Proving the ground-state spin of a seven-site cluster with 15 bonds as a site energy varies

The seven sites have one orbital each, and the 15 bonds are 1–2–…–7, 1–7, 2–5, 2–6, 3–5, 3–6, 3–7, 4–6, 4–7 and 5–7. The Hamiltonian is H = −t Σ hᵢⱼ + U Σ nᵢ↑nᵢ↓, where hᵢⱼ = Σσ (c†ᵢσ cⱼσ + h.c.) hops along a bond. Here t = 1 and U = 4, so energies are in units of t.

Let H(λ) be this Hamiltonian with the energy of site 4 raised by λ. E(S) is the finite model's lowest energy with seven electrons and total spin S. Which spin is lowest at each point of 0.5 ≤ λ ≤ 3?

Lower bounds are rounded down, intervals where the spin is proved are rounded inwards, and those that contain a crossing outwards. Percentages come from the printed intervals.

Values on a grid prove nothing in between, but each E is a minimum of functions linear in λ, and so is concave. It therefore lies above the chord through any two lower bounds, between their points, and below the straight line ⟨H(λ)⟩ of any one trial state, whose slope is that state's occupation of the shifted sites. The lower bounds below come from verified Cholesky factorizations (the numbers of multiplets are 784 for S = 1/2 and 392 for S = 3/2; 1.2 s in all), and the lines from the lowest state at each point, rounded upwards.

λ | E(1/2) ≥ | line above E(1/2) | E(3/2) ≥ | line above E(3/2) | other spins ≥
0.5 | −4.2833 | −4.7529 + 0.9394λ | −4.1423 | −4.5463 + 0.8083λ | −3.2083
1.46 | −3.4458 | −4.6097 + 0.7973λ | −3.4430 | −4.3854 + 0.6456λ | −2.2786
1.5 | −3.4140 | −4.5992 + 0.7903λ | −3.4173 | −4.375 + 0.6386λ | −2.2452
2 | −3.0507 | −4.2085 + 0.579λ | −3.1200 | −4.2219 + 0.551λ | −1.8937
3 | −2.5587 | −3.7921 + 0.4112λ | −2.6500 | −3.8351 + 0.3951λ | −1.4593

The lines above E(3/2) from λ = 2 and 3 meet at λ ≈ 2.4811, at a height of −2.8548. The nearest rival chord, under E(1/2), is at −2.8140 there and clears both ends too, so S = 3/2 on that whole interval. Between λ = 1.46 and 1.5, the chord under E(3/2) minus the line −4.6097 + 0.7973λ above E(1/2) goes from 0.002642 to −0.00355, which gives S = 1/2 from 1.46 up to 1.477. Between λ = 1.5 and 1.46, the chord under E(1/2) minus the line −4.375 + 0.6386λ above E(3/2) goes from 0.0031 to −0.003156, which gives S = 3/2 from 1.5 down to 1.481. The points were chosen one at a time, each near the middle of a long stretch that was still open. Using every interval's chords and the lines from its two ends, they decide this much:

point added | proved | share of the range left open
0.5 and 3 | S = 1/2 on (0.5, 0.91); S = 3/2 on (2.7, 3) | 72%
2 | S = 1/2 on (0.5, 1.04); S = 3/2 on (1.75, 3) | 28%
1.5 | S = 1/2 on (0.5, 1.445); S = 3/2 on (1.487, 3) | 1.7%
1.46 | S = 1/2 on (0.5, 1.477); S = 3/2 on (1.48, 3) | 0.12%

The doublet and the quartet cross somewhere in 1.477 ≤ λ ≤ 1.480. At λ = 1.46 their lines' slopes are 0.7973 and 0.6456, so raising λ favours the quartet.